Nucleation of superconductivity at a surface in a reversing magnetic field

The linearized Ginzburg–Landau operator H = −∂²/∂x² + (−i∂/∂y − A(x))² acts in the continuum half-plane, with ∂ψ/∂x = ½ψ at x = 0. The field B = A′ is −1 for 0 < x < 1 and 1 for x > 1, and A(0) = 0. Enclose E, the bottom of the spectrum.

Bounds are rounded outwards (lower ones down, upper ones up), and the least values of G and the parabolas' minima are rounded down. Gaps come from the printed numbers.

Here A = −x and x − 2 in turn. For ψ = e^(iky)f(x), the potential for f is (A − k)², with lowest level E(k).

From above, take f = 21 + 8x − 4x² on 0 < x < 3.5, and 0 elsewhere.
x | ∫f² | ∫f′² | ∫Af² | ∫A²f²
0 to 1 | 8423/15 | 64/3 | −8891/30 | 21191/105
1 to 3.5 | 2500/3 | 1000/3 | −4375/24 | 23125/84
The best k is ⟨A⟩ ≈ −0.3432, with energy 0.2543 + 0.3421 − 0.1178 + 0.1581 (the last from the boundary), so E ≤ 0.637.

At k = −0.4, for any continuous F, expanding ∫(f′ + Ff)² ≥ 0 bounds E(k) by the least of G = F′ − F² + (A + 0.4)².
x | F | G | least
0 to 0.25 | −0.5 + 0.6x | 0.51 − 0.2x + 0.64x² | 0.494
0.25 to 0.5 | −0.5 + 0.6x | 0.51 − 0.2x + 0.64x² | 0.500
0.5 to 0.75 | −0.46 + 0.52x | 0.4684 − 0.3216x + 0.7296x² | 0.490
0.75 to 1 | −0.37 + 0.4x | 0.4231 − 0.504x + 0.84x² | 0.517
1 to 1.25 | −0.37 + 0.4x | 2.8231 − 2.904x + 0.84x² | 0.505
1.25 to 1.5 | −0.57 + 0.56x | 2.7951 − 2.5616x + 0.6864x² | 0.497
1.5 to 1.75 | −0.75 + 0.68x | 2.6775 − 2.18x + 0.5376x² | 0.508
1.75 to 2 | −0.82 + 0.72x | 2.6076 − 2.0192x + 0.4816x² | 0.495
2 to 2.25 | −0.82 + 0.72x | 2.6076 − 2.0192x + 0.4816x² | 0.491
2.25 to 2.5 | −0.82 + 0.72x | 2.6076 − 2.0192x + 0.4816x² | 0.502
above 2.5 | −1.27 + 0.9x | 1.8471 − 0.914x + 0.19x² | 0.749
The boundary term has the right sign, as F(0) = −0.5 ≥ −0.5, so E(−0.4) ≥ 0.490, against an uncertified estimate of 0.571.

Outside −3.5 ≤ k ≤ 2.5, |A − k| ≥ 2.5 for 0 ≤ x ≤ 1. Any zero of A − k then has 2.5 magnetic lengths of uniform field on each side. Cut out with Neumann ends, that oscillator starts above 0.98|B|, and the potential is higher everywhere else, so E(k) ≥ 0.98. In between, E(k) − k² is a minimum of functions linear in k, so it's concave and lies above its chords. Fine step potentials bound E(k) at each node:
k | E(k) ≥ | parabola below E back to the last node (rounded) | its minimum
−3.5 | 9.232 | – | –
−0.7 | 0.638 | k² + 1.1307k + 0.9395 | 0.638 at −0.7
−0.4 | 0.571 | k² + 0.8767k + 0.7617 | 0.569 at −0.44
−0.3 | 0.579 | k² + 0.7800k + 0.7230 | 0.570 at −0.39
0 | 0.677 | k² + 0.6267k + 0.6770 | 0.579 at −0.3
0.5 | 0.910 | k² − 0.0340k + 0.6770 | 0.676 at 0.02
1.2 | 0.996 | k² − 1.5771k + 1.4486 | 0.826 at 0.79
2.5 | 0.999 | k² − 3.6977k + 3.9932 | 0.574 at 1.85
The weakest stretch, −0.7 to −0.4, gives E ≥ 0.569.

Finite elements at k = −0.408 give E ≤ 0.571109. Adding nodes where the bound is weakest, with each E(k) bounded to five places:
nodes | weakest k | lower | gap/max abs(B) | seconds
2 | 0.19 | −4.4 | 5.0 | 0.4
4 | −0.53 | 0.39 | 0.18 | 0.7
7 | −0.33 | 0.5665 | 0.0046 | 1
10 | −0.41 | 0.571038 | 7.1e-5 | 2
With 10 nodes, the parabolas stay above the unrounded upper bound outside [−0.46, −0.3], so any minimizing k lies there.

At k = −0.408, ⟨x⟩ ≈ 1.17, ⟨(A − k)²⟩ ≈ 0.189 and E″ ≈ 1.5, and the regions hold 0.4495 and 0.5505 of the state (uncertified). The band dips at least 0.428 below the bulk Landau level 1.